Effective mass along ∇x from the ground state's density, in a tetragonal lattice with space group P4₂/nmc

In the infinite continuum, H = −∇² + (∇²√ρ)/√ρ has ground state √ρ, where

ρ = 1 − 0.3 C₁ + 0.4 C₂
C₁ = sin x sin z − sin y sin z
C₂ = sin x sin 2z + sin y sin 2z

The coordinates are the phases of the reciprocal basis vectors, in which ∇² = ∂x² + ∂y² + 1.5∂z². For small k along ∇x the lowest band is φ|k|². Bound φ = m/m*, which is also a mean-field condensate's superfluid fraction at this density.

Bounds are rounded outwards (lower ones down, upper ones up). Percentages come from the printed numbers.

For periodic u, the state √ρ exp(iκ(x + u)) has energy κ²J, where J = ⟨ρ|∇(x + u)|²⟩ is a mean over the cell. The best u is exact to order κ², so φ = min J. Subdividing the cell proves 0.19 ≤ ρ ≤ 1.81, so φ ≥ 0.19. By Cauchy–Schwarz, any conserved current also gives a lower bound. A uniform one gives φ ≥ 1/⟨1/ρ⟩ ≥ 0.84, and straight streamlines (Leggett) the mean of each line's harmonic mean, φ ≥ 0.92. At fixed x, ρ averages to 1, so no u(x) improves on φ ≤ 1.

Any u has a residual r = ∇·ρ∇(x + u), and correcting it would lower J by exactly ⟨r (−∇·ρ∇)⁻¹ r⟩. Replacing ρ there by its extremes puts the minimum between J − R/0.19 and J − R/1.81, where R = ⟨r (−∇²)⁻¹ r⟩. These twelve waves are needed, with −∇²f = tf:

wave | t | mean square
f₁ = cos x sin z | 2.5 | 1/4
f₂ = cos x sin 2z | 7 | 1/4
f₃ = cos x sin y | 2 | 1/4
f₄ = cos x sin y cos z | 3.5 | 1/8
f₅ = sin 2x | 4 | 1/2
f₆ = sin 2x cos z | 5.5 | 1/4
f₇ = cos x sin y cos 2z | 8 | 1/8
f₈ = sin 2x cos 2z | 10 | 1/4
f₉ = cos x sin y cos 3z | 15.5 | 1/8
f₁₀ = sin 2x cos 3z | 17.5 | 1/4
f₁₁ = cos x sin y cos 4z | 26 | 1/8
f₁₂ = sin 2x cos 4z | 28 | 1/4

∇x·∇C₁ = f₁ and ∇x·∇C₂ = f₂. So u = 0 has r = −0.3 f₁ + 0.4 f₂ and R = 0.3²×(1/4)/2.5 + 0.4²×(1/4)/7 ≈ 0.014714, giving 0.922 ≤ φ ≤ 0.992. Next vary u in f₁ and f₂.

−∇·(C₁∇f₁) = −(1/2) f₃ + (1/2) f₅ + 2 f₇ − (5/4) f₈
−∇·(C₂∇f₁) = −(1/4) f₄ + (1/8) f₆ − (11/4) f₉ − (13/8) f₁₀
−∇·(C₁∇f₂) = −2 f₄ + (5/4) f₆ + 5 f₉ − (11/4) f₁₀
−∇·(C₂∇f₂) = (1/2) f₃ + (1/2) f₅ − (13/2) f₁₁ − (7/2) f₁₂

With coefficients c₁ and c₂, J = 1 + 0.15 c₁ − 0.2 c₂ + 0.625 c₁² + 1.75 c₂². Near its minimum, u = −0.12 f₁ + 0.06 f₂ has J ≈ 0.98530 and
r = −0.02 f₂ + 0.006 f₃ − 0.048 f₄ − 0.03 f₅ + 0.0285 f₆ − 0.072 f₇ + 0.045 f₈ − 0.042 f₉ − 0.1275 f₁₀ + 0.156 f₁₁ + 0.084 f₁₂.
Then R ≈ 0.000809 (its largest parts being 29% from f₁₀, 14% from f₁₁ and 14% from f₅), so 0.9810 ≤ φ ≤ 0.9849. The best u has the symmetry of ∇x·∇ρ, and all such waves up to a cutoff give:

symmetrized waves in u | J ≤ | φ ≥ | φ ≤ | width/(1 − φ) | time
8 with t ≤ 7 | 0.9851 | 0.9821 | 0.9848 | 17% | 2 ms
19 with t ≤ 11.5 | 0.9850 | 0.9826 | 0.9847 | 13% | 6 ms
43 with t ≤ 21.5 | 0.98464 | 0.98358 | 0.98453 | 6.1% | 2 ms
95 with t ≤ 37.5 | 0.98444 | 0.98427 | 0.98442 | 0.96% | 2 ms
210 with t ≤ 63 | 0.984399 | 0.984379 | 0.984397 | 0.12% | 8 ms
457 with t ≤ 104 | 0.9843943 | 0.9843906 | 0.9843939 | 0.021% | 22 ms

So 1.0158535 ≤ m*/m ≤ 1.0158570. Second order in ρ − 1 gives 1 − 0.014714, which is provably too high, by about 5.7% of 1 − φ. Along ∇z, φ lies in [0.8940, 0.8941], so that direction is heavier.

Changing the modulation gives:

ρ | second order | certified φ
1 − 0.15 C₁ + 0.2 C₂ | 0.9963 | [0.9962, 0.9963]
1 + 0.4 C₂ | 0.9943 | [0.9940, 0.9941]
1 − 0.3 C₁ | 0.9910 | [0.9907, 0.9908]